Heat-bath dynamics of the paths of a 3-state Markov chain

A doubly infinite sequence of the letters a, b, c is a stationary Markov chain, whose transition matrix is [[3,1,2], [3,2,1], [2,3,1]]/6. At rate 1 each site is redrawn given all the others. Bound the generator's gap Δ in equilibrium.

All bounds are rounded outwards (lower ones down, upper ones up). The percentage width comes from the printed bounds, as does the percentage after “at least”, which is rounded down.

Minus the generator is H = Σhᵢ, with projectors hᵢ = 1 − (conditional average over site i). In each context, with a dot for that site, the odds of a:b:c are
9:3:4 in a·a
3:2:6 in a·b
6:1:2 in a·c
9:6:2 in b·a
3:4:3 in b·b
6:2:1 in b·c
6:9:2 in c·a
2:6:3 in c·b
4:3:1 in c·c

Path coupling gives Δ ≥ κ if a one-site difference between two copies always heals faster, by κ, than it spreads. The difference heals at rate 1, and spreads at the total variation by which it shifts a neighbour's law. When the site beyond is a, b, c, that is:
difference | left | right | worst total
a/b | 13/44, 39/170, 32/187 | 45/272, 27/110, 1/9 | 119/220
a/c | 5/48, 7/51, 21/136 | 93/272, 4/11, 19/72 | 775/1496
b/c | 13/33, 11/30, 7/22 | 3/17, 8/55, 1/6 | 320/561
So κ = 1 − 320/561 = 241/561.

On 2 free sites (in parentheses) between fixed ones, the nonzero blocks of H are
a(aa,ab,ac,ba,bb,bc,ca,cb,cc)a: eigenvalues 0, 0.670, 0.930, 1.07, 1.33, …
a(aa,ab,ac,ba,bb,bc,ca,cb,cc)b: eigenvalues 0, 0.643, 0.927, 1.07, 1.36, …
a(aa,ab,ac,ba,bb,bc,ca,cb,cc)c: characteristic polynomial x(x − 2)⁴(7128x⁴ − 28512x³ + 42137x² − 27250x + 6500), eigenvalues 0, 0.711, 0.929, 1.07, 1.29, …
b(aa,ab,ac,ba,bb,bc,ca,cb,cc)a: eigenvalues 0, 0.714, 0.918, 1.08, 1.29, …
b(aa,ab,ac,ba,bb,bc,ca,cb,cc)b: eigenvalues 0, 0.678, 0.918, 1.08, 1.32, …
b(aa,ab,ac,ba,bb,bc,ca,cb,cc)c: eigenvalues 0, 0.752, 0.916, 1.08, 1.25, …
c(aa,ab,ac,ba,bb,bc,ca,cb,cc)a: eigenvalues 0, 0.742, 0.908, 1.09, 1.26, …
c(aa,ab,ac,ba,bb,bc,ca,cb,cc)b: eigenvalues 0, 0.704, 0.910, 1.09, 1.30, …
c(aa,ab,ac,ba,bb,bc,ca,cb,cc)c: eigenvalues 0, 0.776, 0.906, 1.09, 1.22, …

A short certificate, checked exactly, is M = {h₁,h₂} + ΣᵢΣ_P aᵢ(P) Pᵢ ≥ 0, where h = ΣP, with one projector P for each context:
context | a₁, a₂ | 1 − Σa
a·a | 0.39, 0.21 | 0.4
a·b | 0.27, 0.33 | 0.4
a·c | 0.43, 0.17 | 0.4
b·a | 0.28, 0.32 | 0.4
b·b | 0.25, 0.35 | 0.4
b·c | 0.35, 0.25 | 0.4
c·a, c·b | 0.2, 0.4 | 0.4
c·c | 0.33, 0.27 | 0.4
The anticommutators have total weight 1 at distance 1, as in H², and farther terms commute and have products ≥ 0. So the translates of M add up to at most H² − 0.4H, and Δ ≥ 0.4.

The transfer matrix on a, b, c is [[3,1,2], [3,2,1], [2,3,1]]/6. From (x − 1)(36x² + 1) = 0 its top eigenvalue is 1, with left vector (17, 11, 9) and right (1, 1, 1). So P(aa) = 17/74, P(ab) = 17/222, P(ac) = 17/111, P(ba) = 11/74, P(bb) = 11/111, P(bc) = 11/222, P(ca) = 3/37, P(cb) = 9/74, P(cc) = 3/74.

Upper bounds. A test function Σₓe^(ikx)uₓ gives Δ ≤ f/S, its Dirichlet form over its variance, per site. Below, [w] is 1 where the string w occurs and 0 elsewhere. For u = [a] − [b] at k = 0, f sums probability × rate × |change|² over one direction of each move that contributes: a(b→a)a 17/444 × 9/16 × 4; a(b→a)b 17/666 × 3/11 × 4; a(b→a)c 17/1332 × 2/3 × 4; a(c→a)a 17/333 × 9/16 × 1; a(c→a)b 17/222 × 3/11 × 1; a(c→a)c 17/666 × 2/3 × 1; a(c→b)a 17/333 × 3/16 × 1; a(c→b)b 17/222 × 2/11 × 1; a(c→b)c 17/666 × 1/9 × 1; b(b→a)a 11/222 × 9/17 × 4; b(b→a)b 11/333 × 3/10 × 4; b(b→a)c 11/666 × 2/3 × 4; b(c→a)a 11/666 × 9/17 × 1; b(c→a)b 11/444 × 3/10 × 1; b(c→a)c 11/1332 × 2/3 × 1; b(c→b)a 11/666 × 6/17 × 1; b(c→b)b 11/444 × 2/5 × 1; b(c→b)c 11/1332 × 2/9 × 1; c(b→a)a 9/148 × 6/17 × 4; c(b→a)b 3/74 × 2/11 × 4; c(b→a)c 3/148 × 1/2 × 4; c(c→a)a 1/74 × 6/17 × 1; c(c→a)b 3/148 × 2/11 × 1; c(c→a)c 1/148 × 1/2 × 1; c(c→b)a 1/74 × 9/17 × 1; c(c→b)b 3/148 × 6/11 × 1; c(c→b)c 1/148 × 3/8 × 1. S is the Fourier sum of the covariances at all distances, and both come from unrounded values. The best few distinct bounds from each length of string, with k the best multiple of π/2 or π/3 for each u:
u | mean | covariance at distance 0, 1, … | k | S | f | Δ ≤
[a] | 17/37 | 340/1369, 51/2738, −85/12321 | π/3 | 986/3589 | 0.2233 | 0.813
[c] | 9/37 | 252/1369, −51/2738, −7/1369 | π | 288/1369 | 0.1648 | 0.784
[a] − [b] | 6/37 | 1000/1369, 635/8214, −250/12321 | 0 | 0.841 | 0.657 | 0.782
[b] − [c] | 2/37 | 736/1369, −283/8214, −184/12321 | 2π/3 | 0.589 | 0.482 | 0.819
[aa] | 17/74 | 969/5476, 85/1369, 51/10952 | 0 | 0.307 | 0.316 | 1.03
[ac] | 17/111 | 0.130, −289/12321, −238/36963 | 2π/3 | 0.1607 | 0.1655 | 1.03
[aaa] | 17/148 | 0.102, 969/21904, 85/5476 | 0 | 0.2226 | 0.2834 | 1.28
[acb] | 17/222 | 0.0707, −289/49284, −289/49284 | 2π/3 | 0.08332 | 0.1034 | 1.25
Optimizing u on 2, 3, 4, 5 sites (6, 18, 54, 162 parameters, 0.2 s) gives Δ ≤ 0.6129, 0.61123, 0.61121, 0.61121 at k = π/2.

Lower bounds. Let εₘ be the least nonzero level of m consecutive terms with the worst fixed boundary. Terms more than 1 apart commute, so their products are ≥ 0, and ‖h‖ ≤ 1. Squaring the block and adding its translates, as Knabe did, then gives Δ ≥ (mεₘ − 1)/(m − 1). Gosset and Mozgunov's weights j(m + 1 − j) on the terms give (35/32)(ε₅ − 1/7) at m = 5. More flexibly, a semidefinite program makes Σᵢⱼhᵢhⱼ/(m − |i − j|) − γΣhᵢ/m + Y⊗1 − 1⊗Y ≥ 0 on the block, where Y acts on the excited states of m − 1 terms, within each class of strings that they connect. Over all translates Y cancels and only distant products are missing, so H² ≥ γH and Δ ≥ γ.
m | largest matrix | εₘ ≥ | that boundary | Knabe | Gosset–Mozgunov | unknowns in Y | γ | seconds
2 | 9 | 0.6433 | a…b | 0.2866 | 0.2866 | 27 | 0.592 | 0.05
3 | 27 | 0.6450 | a…b | 0.4675 | 23/48 | 324 | 0.61038 | 0.2
4 | 81 | 0.6234 | a…b | 0.497 | 0.504 | 3159 | 0.61107 | 8
5 | 243 | 0.6265 | a…b | 0.533 | 0.528 | – | not run | 0.3

What mattered at m = 3. Each version of that inequality is limited by a worst block state (uncertified), whose products at distance 0, 1, … add up to about the best γ, in units of its energy. With Y = 0 it has 21, 50, 29% of its energy on successive terms, whereas Y forces equal shares.
version | % of its energy in the leading contexts | products by distance | γ
Y = 0 | a·b: 25, a·a: 16, a·c: 13, c·b: 13, the rest: 33 | 1.000, −0.533, 0.001 | 0.4679
no products beyond distance 1 | a·a: 20, a·b: 16, c·a: 11, b·a: 11, the rest: 42 | 1.000, −0.406 | 0.594
full | a·a: 20, a·b: 16, b·a: 13, c·a: 11, the rest: 40 | 1.000, −0.393, 0.004 | 0.61038

So 0.61107 ≤ Δ ≤ 0.61121, a width of 0.023% of the upper bound. The level ε₅ exceeds Δ by at least 2.5%.